A ground-state bootstrap for a spin-½ chain with YXY, XX and Z terms

Each site n ∈ ℤ has a spin ½, with Pauli matrices Xₙ, Yₙ, Zₙ, and

H = Σₙ [−YₙXₙ₊₁Yₙ₊₂ − 0.5 XₙXₙ₊₁ + Zₙ].

Without a trial state, bound ⟨YₙYₙ₊₁⟩ and the energy per site, e, in every translation-invariant ground state.

Bounds are rounded outwards (lower ones down, upper ones up). Widths and percentages come from the printed bounds.

A ground state is stationary and no local operator A can lower its energy, so ⟨[H, A]⟩ = 0 and ⟨A†[H, A]⟩ ≥ 0. Here

[H, Xₙ] = 2i(Yₙ + Yₙ₋₂Xₙ₋₁Zₙ + ZₙXₙ₊₁Yₙ₊₂),
[H, Yₙ] = 2i(−Xₙ − 0.5Xₙ₋₁Zₙ − 0.5ZₙXₙ₊₁ − Yₙ₋₁ZₙYₙ₊₁),
[H, Zₙ] = 2i(0.5Xₙ₋₁Yₙ + 0.5YₙXₙ₊₁ − Yₙ₋₂Xₙ₋₁Xₙ + Yₙ₋₁YₙYₙ₊₁ − XₙXₙ₊₁Yₙ₊₂).

A semidefinite program over locally translation-invariant density matrices on four spins gives only ⟨YₙYₙ₊₁⟩ ≥ −1. Each line adds one equation, or the real part of one inequality, rescaled and with its strings translated to the origin. It was picked for its gain and brevity, from up to 12 violated ones tried at that step. Its value at the previous optimum and the program's new bound follow.
- A = 2X₁ − 2iY₁ + Z₁X₂: ⟨10Z₁ − 7X₁X₂ − 2Y₁Y₂ + 2X₁X₃ + X₁Z₂X₃ − 15Y₁X₂Y₃ − 2Y₁Z₂X₃Y₄⟩ ≤ −10 (was 2.00), and now ⟨YₙYₙ₊₁⟩ ≥ −0.663.
- A = X₁Y₂: ⟨Z₁ + 2X₁X₂ − 2Y₁Y₂ + X₁Z₂X₃ − 2Y₁X₂Z₃Y₄⟩ = 0 (was 1.56), and now ⟨YₙYₙ₊₁⟩ ≥ −0.544.
- A = Z₁Y₂: ⟨2Y₁Y₂ − 2Z₁X₂ + X₁Y₂Y₃ − Z₁Z₂X₃ − 2Y₁X₂X₃Y₄⟩ = 0 (was −1.30), and now ⟨YₙYₙ₊₁⟩ ≥ −0.473.
- A = Y₁Y₂Y₃: ⟨2Z₁ + 2X₁Y₂Y₃ + 2Y₁X₂Y₃ + 2Y₁Y₂X₃ + 2Y₁Z₂Y₄ + 2Y₁Z₃Y₄ + X₁Z₂Y₃Y₄ + Y₁Y₂Z₃X₄⟩ = 0 (was 1.05), and now ⟨YₙYₙ₊₁⟩ ≥ −0.448.

Starting afresh from ⟨YₙYₙ₊₁⟩ ≤ 1:
- A = 2X₂ − 2iY₂ − X₁X₂: ⟨2X₁ − 5Z₁ + 2X₁X₂ + 2X₁Z₂ − 2Y₁Y₃ + 8Y₁X₂Y₃ + 2Z₁Y₂Y₃ − 2X₁Y₂X₃Y₄⟩ ≥ 4 (was −2.00), and now ⟨YₙYₙ₊₁⟩ ≤ 0.734.
- A = Y₁Z₂: ⟨2X₁Z₂ − 2Y₁Y₂ + X₁Z₂Z₃ − Y₁Y₂X₃ + 2Y₁X₂X₃Y₄⟩ = 0 (was −2.46), and now ⟨YₙYₙ₊₁⟩ ≤ 0.616.
- A = 2X₂ − 2iY₂ − iX₁Y₂: ⟨2X₁ + 10Z₁ − 5X₁X₂ + 4X₁Z₂ − 2X₁X₂X₃ − 13Y₁X₂Y₃⟩ ≤ −8 (was −5.38), and now ⟨YₙYₙ₊₁⟩ ≤ 0.566.
- A = Y₁X₂: ⟨Z₁ + 2X₁X₂ − 2Y₁Y₂ + X₁Z₂X₃ − 2Y₁Z₂X₃Y₄⟩ = 0 (was −2.09), and now ⟨YₙYₙ₊₁⟩ ≤ 0.532.

Starting afresh from e ≤ 1.343:
- A = X₁Y₂ + Y₁X₂ − 2iY₁Y₂: ⟨16Z₁ − 6X₁X₂ + Y₁Y₂ + 8Z₁Z₂ − 2X₁X₂Z₃ − 10Y₁X₂Y₃ − 2Z₁X₂X₃⟩ ≤ −8 (was 22.57), and now e ≤ 0.001.
- A = X₁ − 2iY₁ + iY₁Z₂: ⟨4Z₁ − 5X₁X₂ − 4Z₁Z₂ + 2X₁X₂Z₃ + 2X₁Y₂Y₃ − 8Y₁X₂Y₃⟩ ≤ −4 (was 4.00), and now e ≤ −0.449.
- A = X₁ − iY₁: ⟨2Z₁ − X₁X₂ − 3Y₁X₂Y₃⟩ ≤ −2 (was −1.19), and now e ≤ −0.583.

The state may be averaged over complex conjugation and over the Pauli strings that commute with H, which settles many equations. With the remaining ones that fit the window (for single strings A within it), and the inequalities of all A on k adjacent spins, the bounds are as follows. Widths are those of e, relative to the estimate |e| ≈ 1.23942 from the trial state below.

spins | k | equations | ⟨YₙYₙ₊₁⟩ | e | width / |e| | time
3 | 1 | 1 | −0.687 to 0.663 | −1.467 to −0.613 | 69% | 0.08 s
4 | 2 | 6 | −0.333 to 0.412 | −1.302 to −0.754 | 44% | 0.09 s
5 | 3 | 28 | −0.246 to 0.207 | −1.282 to −0.975 | 25% | 1 s
6 | 3 | 120 | −0.229 to 0.140 | −1.281 to −1.009 | 22% | 22 s

A matrix-product state of bond dimension 32 has ⟨YₙYₙ₊₁⟩ = −0.0958 and proves e ≤ −1.23942. On five spins:

conditions | ⟨YₙYₙ₊₁⟩
equations only | −0.563 to 0.633
equations, k = 1 | −0.382 to 0.442
equations, k = 2 | −0.294 to 0.350
equations, k = 3 | −0.246 to 0.207
e ≤ −1.23942 only | −0.341 to 0.172
equations, k = 3, e ≤ −1.23942 | −0.210 to 0.065

On five spins positivity alone gives e ≥ −1.282, and commutators add nothing to these digits. Without a trial state, the best bounds are −0.229 ≤ ⟨YₙYₙ₊₁⟩ ≤ 0.140 and −1.281 ≤ e ≤ −1.009. They come from the first table's row for six spins. The programs' certificates are not printed.